Seven strictly correlated electrons in an exponential dot with a Gaussian core

In the continuous plane, seven electrons have a density ρ that is the sum of a part ∝ exp(−r²), holding 3, and a part ∝ exp(−0.4r), holding 4. Pairs at distance d repel with w = 1/d. V is the least mean repulsion of any plan, a joint distribution of the 7 positions with density ρ.

Bounds on V and on integrals are rounded outwards (lower ones down, upper ones up), and percentages come from the printed numbers unless stated otherwise. The tangent's constant term is rounded down.

For a closed-form bound, project each position stereographically to a unit vector X in three dimensions, with r = 1.3 on the equator. Then 1/d = cc′/|X − X′| for c² = 2.6/(1.69 + r²). By its tangent in |X − X′|² near 1.55², 1/|X − X′| is at least 0.6991 + 0.2685 X·X′. The pair sums are squares of Σc and ΣcX less self-terms, and a mean square is at least the squared mean. With ∫ρc ≥ 4.842, ∫ρc² ≤ 4.285 and |∫ρcX| ≥ 0.65, this gives V ≥ ½[0.6991(4.842² − 4.285) + 0.2685(0.65² − 4.285)] ≥ 6.17.

Upper bounds. The mean number N(r) within r is 1, 2, … at r = 0.598, 0.947, 1.39, 2.42, 4.20, 6.73. Cut ρ into 1400 thin annuli of equal weight, deal them into 200 equally likely configurations, optimize each one's angles and rotate it at random. Placing electrons at N(r) = t, 1 + t, 2 + t, … for 0 < t < 1 gives V ≤ 6.5383, the zigzag t, 2 − t, 2 + t, 4 − t, 4 + t, … gives 6.4492, and annealing the deal gives 6.4348 (4 s).

Lower bounds. Suppose w ≥ g = u(r) + u(r′) + Σ_{l≤L} K_l(r, r′) cos lθ at all radii and mutual angles θ, where each kernel K_l is positive semidefinite. Summed over all pairs and self-pairs, its term is a sum of squared multipole moments, which average at least those of ρ (zero for l > 0). So V ≥ 6∫ρu + ½∬ρρK₀ − ½Σ∫ρK_l(r, r). A semidefinite program finds g in 18 radial splines, and interval arithmetic checks it everywhere, lowering it slightly where needed. Gaps to the best plan are relative to its repulsion:
L | unknowns | V ≥ | gap | time | g at r = r′ = 1.8
0 | 171 | 5.4775 | 15% | 4 s | 0.277
1 | 342 | 6.3392 | 1.5% | 5 s | 0.375 + 0.109 cos θ
2 | 513 | 6.4244 | 0.16% | 6 s | 0.415 + 0.166 cos θ + 0.027 cos 2θ
3 | 684 | 6.4248 | 0.16% | 9 s | 0.416 + 0.167 cos θ + 0.028 cos 2θ
4 | 855 | 6.4253 | 0.15% | 13 s | 0.416 + 0.167 cos θ + 0.028 cos 2θ + 0.001 cos 4θ
Terms of g under 0.0005 in size are left out.

So 6.4253 ≤ V ≤ 6.4348. What follows is uncertified. In the best plan, multipole fluctuations account for 10% of the unrounded gap (l = 0), 11% (l = 1), 12% (l = 2) and 4% (l = 3). The rest is any other l, w − g on the plan's pairs, and discretization.

The bound's derivative approximates the Kantorovich potential v = δV/δρ; a trap −v would balance the repulsion. The last three columns are averages over the best plan, for an electron at r and for the count within r:
r | N(r) | ρ | v − v(12) | r² × outward force | distance to nearest neighbour | count's variance
0.25 | 0.20 | 0.99 | 3.34 | 0.04 | 1.2 | 0.16
0.45 | 0.61 | 0.86 | 3.17 | 0.21 | 1.1 | 0.24
0.68 | 1.23 | 0.68 | 2.91 | 0.54 | 1.1 | 0.18
0.91 | 1.90 | 0.49 | 2.64 | 0.98 | 1.2 | 0.36
1.2 | 2.63 | 0.29 | 2.32 | 1.52 | 1.3 | 0.23
1.5 | 3.17 | 0.16 | 2.02 | 2.00 | 1.5 | 0.14
2.2 | 3.86 | 0.050 | 1.50 | 2.91 | 2.0 | 0.15
3.2 | 4.46 | 0.028 | 1.04 | 3.67 | 2.9 | 0.25
4.4 | 5.10 | 0.018 | 0.708 | 4.19 | 3.9 | 0.29
6 | 5.77 | 0.0092 | 0.437 | 4.73 | 5.4 | 0.31
8.4 | 6.39 | 0.0035 | 0.197 | 5.36 | 7.0 | 0.24
12 | 6.81 | 0.00084 | 0 | 5.76 | 10 | 0.15

How closely the rounded series for g follow w at r = r′ = 1.8:
θ | w | L = 1 | L = 2 | L = 4
15° | 2.128 | 0.480 | 0.599 | 0.602
30° | 1.073 | 0.469 | 0.572 | 0.574
45° | 0.726 | 0.452 | 0.532 | 0.533
60° | 0.556 | 0.430 | 0.485 | 0.485
75° | 0.456 | 0.403 | 0.435 | 0.435
90° | 0.393 | 0.375 | 0.388 | 0.389
105° | 0.350 | 0.347 | 0.349 | 0.349
120° | 0.321 | 0.321 | 0.319 | 0.318
150° | 0.288 | 0.281 | 0.285 | 0.285
180° | 0.278 | 0.266 | 0.276 | 0.278

Each program's dual is a relaxed pair distribution. In any plan 7 + 2⟨Σ_{i<j} cos lθ⟩ is a mean square, but these distributions need to keep it nonnegative only for l ≤ L:
l | L = 1 | L = 2 | L = 4 | plan
1 | 0.1 | 0.4 | 0.4 | 0.4
2 | −24 | 1.2 | 1.0 | 0.5
3 | 19 | −4 | 1.2 | 3
4 | 24 | 19 | 19 | 13
5 | −4 | −8 | −0.2 | 1.7
6 | 2.8 | 22 | 14 | 15

Some of the plan's configurations, as radii and angles from the outermost, with their repulsion before rounding:
8.0 at 0°, 7.1 at 122°, 2.3 at 225°, 1.6 at 313°, 1.2 at 141°, 1.1 at 45°, 0.18 at 256°: repulsion 6.61
8.1 at 0°, 6.3 at 111°, 2.9 at 259°, 1.5 at 173°, 1.4 at 347°, 0.82 at 81°, 0.31 at 256°: repulsion 6.51
10 at 0°, 5.1 at 114°, 3.2 at 245°, 1.9 at 345°, 1.1 at 170°, 0.77 at 69°, 0.41 at 279°: repulsion 6.46
9.7 at 0°, 4.6 at 110°, 3.9 at 249°, 1.8 at 353°, 1.1 at 176°, 0.65 at 76°, 0.49 at 278°: repulsion 6.41
10 at 0°, 4.3 at 113°, 4.0 at 248°, 1.9 at 359°, 1.1 at 179°, 0.61 at 76°, 0.56 at 284°: repulsion 6.38